Anisotropic two-photon Rabi model with a Kerr term: fourth level of a sector

A doublet (σz = ±1, σ₊ = σ₋† = |↑⟩⟨↓|) couples to an untruncated oscillator a. In units of a's quantum,
H = a†a + 0.5σz + 0.05a†²a² + 0.6(a²σ₊ + a†²σ₋) + 0.2(a†²σ₊ + a²σ₋).
Enclose the fourth-lowest eigenvalue E among the states that H connects to |0,↑⟩ (no quanta).

Bounds are rounded outwards (lower ones down, upper ones up). Gaps come from the printed numbers.

a²σ₋ annihilates |0,↑⟩, and a†²σ₋ and a†²σ₊ alternately generate |0,↑⟩, |2,↓⟩, |4,↑⟩, |6,↓⟩, |8,↑⟩, …. In this chain d(n) = ⟨n|H|n⟩ and β(n) = ⟨n−1|H|n⟩², counting sites from 0.
|4j,↑⟩: d(2j) = 4j + 0.5 + 0.05(4j)(4j−1) = 0.8j² + 3.8j + 0.5, β(2j) = 0.04(4j)(4j−1).
|4j+2,↓⟩: d(2j+1) = (4j+2) − 0.5 + 0.05(4j+2)(4j+1) = 0.8j² + 4.6j + 1.6, β(2j+1) = 0.36(4j+2)(4j+1).
Thus d = 0.5, 1.6, 5.1, 7, 11.3, 14, 19.1, 22.6, … and β = 0, 0.72, 0.48, 10.8, 2.24, 32.4, 5.28, 65.52, ….

For any weight q > 0, a link can lower the energy by at most qψ(n)² + (β/q)ψ(n−1)², by a completed square. So H ≥ diag R, with R(n) = d(n) − q(n) − β(n+1)/q(n+1) and q(0) = 0. For the tail, q(2j) = 0.4(4j) and q(2j+1) = 0.64(4j+2) give
R(2j) = 0.8j² + 3.8j + 0.5 − 0.4(4j) − 0.5625(4j+1) = 0.8j² − 0.05j − 0.0625,
R(2j+1) = 0.8j² + 4.6j + 1.6 − 0.64(4j+2) − 0.1(4j+3) = 0.8j² + 1.64j + 0.02.
Beyond site 9, R(n) ≥ R(10) = 19.6875 ≥ x = 6.412, so there the pivots of H − x, eliminated inwards by p(n) = d(n) − x − β(n+1)/p(n+1), are at least q(n). From q(10) = 8, rounding down:
p(9): 26.388 − 15.2/8 → 24.488
p(8): 22.088 − 110.16/24.488 → 17.589
p(7): 16.188 − 9.6/17.589 → 15.642
p(6): 12.688 − 65.52/15.642 → 8.499
p(5): 7.588 − 5.28/8.499 → 6.966
p(4): 4.888 − 32.4/6.966 → 0.236
p(3): 0.588 − 2.24/0.236 → −8.904
p(2): −1.312 + 10.8/8.904 → −0.1
p(1): −4.812 + 0.48/0.1 → −0.012
p(0): −5.912 + 0.72/0.012 → 54.088
With three negative pivots, Sylvester's law of inertia allows at most three levels below x, so E ≥ 6.412.

Cutting the chain after site 9 can only raise each level (Ritz). At x = 6.414, rounding up:
p(9): 26.386 → 26.386
p(8): 22.086 − 110.16/26.386 → 17.912
p(7): 16.186 − 9.6/17.912 → 15.651
p(6): 12.686 − 65.52/15.651 → 8.5
p(5): 7.586 − 5.28/8.5 → 6.965
p(4): 4.886 − 32.4/6.965 → 0.235
p(3): 0.586 − 2.24/0.235 → −8.945
p(2): −1.314 + 10.8/8.945 → −0.106
p(1): −4.814 + 0.48/0.106 → −0.285
p(0): −5.914 + 0.72/0.285 → −3.387
Four are negative, so E < 6.414.

Likewise, with more digits and enough sites to converge, for levels 1 to 5:
level | uncoupled | lower | upper
1 | 0.5 | 0.0057 | 0.0058
2 | 1.6 | 1.7553 | 1.7554
3 | 5.1 | 2.7974 | 2.7975
4 | 7 | 6.4130 | 6.4131
5 | 11.3 | 9.6537 | 9.6538
Levels 2 and 3 stay at least 1.04 apart.

Levels 3 to 5 have the mean spacing D ≈ 3.43. Each row is a separate certificate, whose pivots keep more digits than the worked ones.
last site kept | lower (pivots) | upper (chain cut there) | gap/D | time
3 | 3.03 (tail) | 9.50 | 1.9 | 3 ms
4 | 6.07 | 8.93 | 0.83 | 5 ms
6 | 6.28 | 6.49 | 0.061 | 4 ms
8 | 6.4114 | 6.4138 | 7.0e-4 | 4 ms
10 | 6.4130549 | 6.4130636 | 2.5e-6 | 4 ms
12 | 6.413061200 | 6.413061217 | 5.0e-9 | 6 ms
(tail): set by the least R further out.

The uncertified eigenvector's largest weights are 51.5% on |8,↑⟩, 34.4% on |10,↓⟩ and 9.4% on |4,↑⟩, with ⟨a†a⟩ ≈ 8.42 and ⟨σz⟩ ≈ 0.269.